The order of the low levels of LiHeH⁴⁺ (triangle with sides R and 3R/2 at 90°, R = 1.25 bohr)

Two electrons move in the continuum around fixed nuclei: Li is a distance R from He and H is 3R/2 from it, at an angle of 90°, where R = 1.25. In atomic units Ĥ = h₁ + h₂ + 1/r₁₂, with h = −∇²/2 − 3/r_Li − 2/r_He − 1/r_H. Energies omit the nuclear repulsion, 6/1.25 + 2/1.875 + 3/2.253 ≈ 7.198. The point group is Cs, with Li at (0.70, 0, 0), He at (−0.42, −0.56, 0) and H at (−1.26, 1.12, 0). Levels are numbered 1¹A′, 2¹A′, … in each sector. How much of their order can be proved?

Bounds are rounded outwards (lower ones down, upper ones up). Gaps come from the printed numbers.

The states of h below −1.42 are counted by the eigenvalues above 1 of its Birman–Schwinger kernel. Expanding that in 1518 Sturmians, with a bound on the rest, shows that eigenvalue number 14 is at most 0.955, so there are only 13: 9×a′ + 4×a″. Gaussian orbitals |i⟩ approximate those, and 6×a′ + 2×a″ more allow for correlation. Bounds on their residuals prove h ≥ Σ eᵢ|i⟩⟨i| − 1.42(1 − P), where P projects on all 21. These are the main ones used below, with their radius about the centre of charge, their mean inverse distance from each kind of centre (which shows where they sit) and their e:

orbital | √⟨r²⟩ | ⟨1/r_Li⟩ | ⟨1/r_He⟩ | ⟨1/r_H⟩ | e
1a′ | 0.848 | 2.86 | 0.93 | 0.46 | −6.638
2a′ | 1.00 | 1.10 | 2.08 | 0.54 | −4.557
3a′ | 1.45 | 0.76 | 0.76 | 0.86 | −3.082
1a″ | 1.43 | 0.87 | 0.77 | 0.46 | −2.869
4a′ | 1.9 | 0.78 | 0.62 | 0.51 | −2.474
5a′ | 2.0 | 0.74 | 0.55 | 0.80 | −2.215

Without repulsion a configuration has its bare energy, the sum of its e. A state with an electron outside P is only known to lie above −6.638 − 1.42 = −8.058, a ceiling on every bound from these orbitals. Bazley's projection restores part of the repulsion: by Cauchy–Schwarz, 1/r₁₂ is at least the operator that is (Q r₁₂ Q)⁻¹ on a set Q of configurations and 0 elsewhere, so that replacement lowers every level. Here Q holds all 441 products, and the true Ĥ in the same space gives upper bounds (16 s). Each gap is relative to the level's distance below the one-electron ion at −6.634.

level | leading configuration (uncertified) | its bare energy | lower | upper | gap
1¹A′ | (1a′)² 93% | −6.638 − 6.638 = −13.276 | −11.799 | −11.671 | 2.5%
1³A′ | 1a′ 2a′ over 99% | −6.638 − 4.557 = −11.195 | −10.430 | −10.413 | 0.45%
2¹A′ | 1a′ 2a′ 92% | −6.638 − 4.557 = −11.195 | −10.151 | −10.053 | 2.9%
2³A′ | 1a′ 3a′ 95% | −6.638 − 3.082 = −9.720 | −9.083 | −9.066 | 0.70%
3¹A′ | 1a′ 3a′ 91% | −6.638 − 3.082 = −9.720 | −9.040 | −9.012 | 1.2%
1³A″ | 1a′ 1a″ 97% | −6.638 − 2.869 = −9.507 | −8.789 | −8.766 | 1.1%
1¹A″ | 1a′ 1a″ 93% | −6.638 − 2.869 = −9.507 | −8.718 | −8.675 | 2.1%
3³A′ | 1a′ 4a′ 95% | −6.638 − 2.474 = −9.112 | −8.502 | −8.470 | 1.7%
4¹A′ | 1a′ 4a′ 87% | −6.638 − 2.474 = −9.112 | −8.446 | −8.386 | 3.4%
4³A′ | 1a′ 5a′ 88% | −6.638 − 2.215 = −8.853 | −8.287 | −8.247 | 2.5%

The same calculation puts every other level at −8.230 or above, so exactly 5·1 + 5·3 = 20 states lie lower, counting each level's spin and spatial degeneracy. The proved order is 1¹A′ < 1³A′ < 2¹A′ < 2³A′ < 3¹A′ < 1³A″ < 1¹A″ < 3³A′ < 4¹A′ < 4³A′.

Separate Temple–Lehmann bounds with correlated Gaussians narrow 1¹A′ to [−11.6811173, −11.6810736], 1³A′ to [−10.4144005, −10.4143130] and 1³A″ to [−8.771340, −8.770458].

Where one configuration makes up at least half of both a triplet and a singlet of the same symmetry, the best of these enclosures test Hund's rule. The means are those of the pure configuration in each spin:

configuration | levels | ⟨r₁₂⟩ | ⟨1/r₁₂⟩ | singlet − triplet | lower level
1a′ 2a′ | 1³A′, 2¹A′ | 1.42, 1.20 | 0.795, 1.16 | [0.2633130, 0.3614005] | triplet
1a′ 3a′ | 2³A′, 3¹A′ | 1.69, 1.60 | 0.698, 0.806 | [0.026, 0.071] | triplet
1a′ 1a″ | 1³A″, 1¹A″ | 1.52, 1.40 | 0.777, 0.925 | [0.052458, 0.096340] | triplet
1a′ 4a′ | 3³A′, 4¹A′ | 1.83, 1.78 | 0.656, 0.778 | [0.024, 0.116] | triplet